A ground-state mean from energy bounds: a multi-spin Ising model in a transverse field on an open chain of four sites

Each site has a spin ½ with Pauli matrices X, Y, Z, and a string is a product of these. Enclose ⟨O⟩ in any ground state, for
  (a) H = Z₁Z₂Z₃ + Z₂Z₃Z₄ − X₁ − X₂ − X₃ − X₄
    O = −Z₁Z₂Z₃ − Z₂Z₃Z₄
  (b) H = −Z₁Z₂Z₃ − Z₂Z₃Z₄ − 2X₁ − X₂ − X₃ − 2X₄
    O = X₁ + X₂ + X₃ + X₄
  (c) H = −4Z₁Z₂Z₃ − 4Z₂Z₃Z₄ − 5X₁ − 5X₂ − 5X₃ − 5X₄
    O = Z₁Z₂Z₃

Bounds are rounded outwards (lower ones down, upper ones up). Percentages come from the rounded numbers as printed.

(a) For an upper bound, start from the state with X₁ = X₂ = X₃ = X₄ = 1. With c = cos θ and s = sin θ, U = exp(iθG/2) has U†PU = cP + i·sPG if P anticommutes with G. Apply U in turn for
  G = Z₂Z₃Y₄, c₁ = 24/25, s₁ = −7/25
  G = Y₁Z₂Z₃, c₂ = 24/25, s₂ = −7/25
Only products of the fixed strings have nonzero means in the starting state, so ⟨Z₁Z₂Z₃⟩ = s₂ = −7/25, ⟨Z₂Z₃Z₄⟩ = s₁ = −7/25, ⟨X₁⟩ = c₂ = 24/25, ⟨X₂⟩ = ⟨X₃⟩ = c₁c₂ = 576/625, ⟨X₄⟩ = c₁ = 24/25. This gives ⟨H⟩ = −7/25 − 7/25 − 24/25 − 576/625 − 576/625 − 24/25 = −4.3232.

If K = H + λO has ⟨K⟩ ≥ L in every state, then in a ground state λ⟨O⟩ is at least L minus the trial energy.

For λ = 1/2, K = (1/2)Z₁Z₂Z₃ + (1/2)Z₂Z₃Z₄ − X₁ − X₂ − X₃ − X₄. On any set of mutually anticommuting strings P, Σ⟨P⟩² ≤ 1, because the operator Σ⟨P⟩P has the mean Σ⟨P⟩² and squares to that same number. These inequalities can be added with weights. The weighted sets
  1 × {Z₁Z₂Z₃, X₁}
  1 × {Z₁Z₂Z₃, X₂}
  1 × {Z₂Z₃Z₄, X₃}
  1 × {Z₂Z₃Z₄, X₄}
add up to 2⟨Z₁Z₂Z₃⟩² + 2⟨Z₂Z₃Z₄⟩² + ⟨X₁⟩² + ⟨X₂⟩² + ⟨X₃⟩² + ⟨X₄⟩² ≤ 4. By Cauchy–Schwarz, with each squared coupling divided by its coefficient in that sum,
  ⟨K⟩² ≤ 4·((1/4)/2 + (1/4)/2 + 1 + 1 + 1 + 1) = 17,
so ⟨O⟩ ≥ (−√17 + 4.3232)/(1/2) ≥ 0.400.

For λ = −1, K = 2Z₁Z₂Z₃ + 2Z₂Z₃Z₄ − X₁ − X₂ − X₃ − X₄. The weighted sets
  1 × {Z₁Z₂Z₃, X₁}
  1 × {Z₁Z₂Z₃, X₂}
  1 × {Z₂Z₃Z₄, X₃}
  1 × {Z₂Z₃Z₄, X₄}
add up to 2⟨Z₁Z₂Z₃⟩² + 2⟨Z₂Z₃Z₄⟩² + ⟨X₁⟩² + ⟨X₂⟩² + ⟨X₃⟩² + ⟨X₄⟩² ≤ 4. By Cauchy–Schwarz,
  ⟨K⟩² ≤ 4·(4/2 + 4/2 + 1 + 1 + 1 + 1) = 32,
so ⟨O⟩ ≤ (√32 − 4.3232) ≤ 1.334.

Hence 0.400 ≤ ⟨O⟩ ≤ 1.334, which is 23% of [−2, 2]. Numerically (uncertified) ⟨O⟩ ≈ 0.690.

(b) For an upper bound, start from the state with X₁ = X₂ = X₃ = X₄ = 1. Apply U in turn for
  G = Z₂Z₃Y₄, c₁ = 24/25, s₁ = 7/25
  G = Y₁Z₂Z₃, c₂ = 24/25, s₂ = 7/25
Then ⟨Z₁Z₂Z₃⟩ = s₂ = 7/25, ⟨Z₂Z₃Z₄⟩ = s₁ = 7/25, ⟨X₁⟩ = c₂ = 24/25, ⟨X₂⟩ = ⟨X₃⟩ = c₁c₂ = 576/625, ⟨X₄⟩ = c₁ = 24/25. This gives ⟨H⟩ = −7/25 − 7/25 − 2·(24/25) − 576/625 − 576/625 − 2·(24/25) = −6.2432.

For λ = 1/2, K = −Z₁Z₂Z₃ − Z₂Z₃Z₄ − (3/2)X₁ − (1/2)X₂ − (1/2)X₃ − (3/2)X₄. The weighted sets
  3 × {Z₁Z₂Z₃, X₁}
  1 × {Z₁Z₂Z₃, X₂}
  1 × {Z₂Z₃Z₄, X₃}
  3 × {Z₂Z₃Z₄, X₄}
add up to 4⟨Z₁Z₂Z₃⟩² + 4⟨Z₂Z₃Z₄⟩² + 3⟨X₁⟩² + ⟨X₂⟩² + ⟨X₃⟩² + 3⟨X₄⟩² ≤ 8. By Cauchy–Schwarz,
  ⟨K⟩² ≤ 8·(1/4 + 1/4 + (9/4)/3 + (1/4)/1 + (1/4)/1 + (9/4)/3) = 20,
so ⟨O⟩ ≥ (−√20 + 6.2432)/(1/2) ≥ 3.542.

For λ = −2, K = −Z₁Z₂Z₃ − Z₂Z₃Z₄ − 4X₁ − 3X₂ − 3X₃ − 4X₄. The weighted sets
  4 × {Z₁Z₂Z₃, X₁}
  3 × {Z₁Z₂Z₃, X₂}
  3 × {Z₂Z₃Z₄, X₃}
  4 × {Z₂Z₃Z₄, X₄}
add up to 7⟨Z₁Z₂Z₃⟩² + 7⟨Z₂Z₃Z₄⟩² + 4⟨X₁⟩² + 3⟨X₂⟩² + 3⟨X₃⟩² + 4⟨X₄⟩² ≤ 14. By Cauchy–Schwarz,
  ⟨K⟩² ≤ 14·(1/7 + 1/7 + 16/4 + 9/3 + 9/3 + 16/4) = 200,
so ⟨O⟩ ≤ (√200 − 6.2432)/2 ≤ 3.950.

Hence 3.542 ≤ ⟨O⟩ ≤ 3.950, which is 5.1% of [−4, 4]. Numerically ⟨O⟩ ≈ 3.815.

(c) For an upper bound, start from the state with X₁ = X₂ = X₃ = X₄ = 1. Apply U in turn for
  G = Z₂Z₃Y₄, c₁ = 24/25, s₁ = 7/25
  G = Y₁Z₂Z₃, c₂ = 24/25, s₂ = 7/25
Then ⟨Z₁Z₂Z₃⟩ = s₂ = 7/25, ⟨Z₂Z₃Z₄⟩ = s₁ = 7/25, ⟨X₁⟩ = c₂ = 24/25, ⟨X₂⟩ = ⟨X₃⟩ = c₁c₂ = 576/625, ⟨X₄⟩ = c₁ = 24/25. This gives ⟨H⟩ = −4·(7/25) − 4·(7/25) − 5·(24/25) − 5·(576/625) − 5·(576/625) − 5·(24/25) = −21.056.

For λ = 3, K = −Z₁Z₂Z₃ − 4Z₂Z₃Z₄ − 5X₁ − 5X₂ − 5X₃ − 5X₄. The weighted sets
  1 × {Z₁Z₂Z₃, X₁}
  1 × {Z₂Z₃Z₄, X₂}
  1 × {Z₂Z₃Z₄, X₃}
  1 × {Z₂Z₃Z₄, X₄}
add up to ⟨Z₁Z₂Z₃⟩² + 3⟨Z₂Z₃Z₄⟩² + ⟨X₁⟩² + ⟨X₂⟩² + ⟨X₃⟩² + ⟨X₄⟩² ≤ 4. By Cauchy–Schwarz,
  ⟨K⟩² ≤ 4·(1 + 16/3 + 25 + 25 + 25 + 25) = 1276/3,
so ⟨O⟩ ≥ (−√(1276/3) + 21.056)/3 ≥ 0.144.

For λ = −4, K = −8Z₁Z₂Z₃ − 4Z₂Z₃Z₄ − 5X₁ − 5X₂ − 5X₃ − 5X₄. The weighted sets
  3 × {Z₁Z₂Z₃, X₁}
  3 × {Z₁Z₂Z₃, X₂}
  2 × {Z₁Z₂Z₃, X₃}
  1 × {Z₂Z₃Z₄, X₃}
  3 × {Z₂Z₃Z₄, X₄}
add up to 8⟨Z₁Z₂Z₃⟩² + 4⟨Z₂Z₃Z₄⟩² + 3⟨X₁⟩² + 3⟨X₂⟩² + 3⟨X₃⟩² + 3⟨X₄⟩² ≤ 12. By Cauchy–Schwarz,
  ⟨K⟩² ≤ 12·(64/8 + 16/4 + 25/3 + 25/3 + 25/3 + 25/3) = 544,
so ⟨O⟩ ≤ (√544 − 21.056)/4 ≤ 0.567.

Hence 0.144 ≤ ⟨O⟩ ≤ 0.567, which is 21% of [−1, 1]. Numerically ⟨O⟩ ≈ 0.274.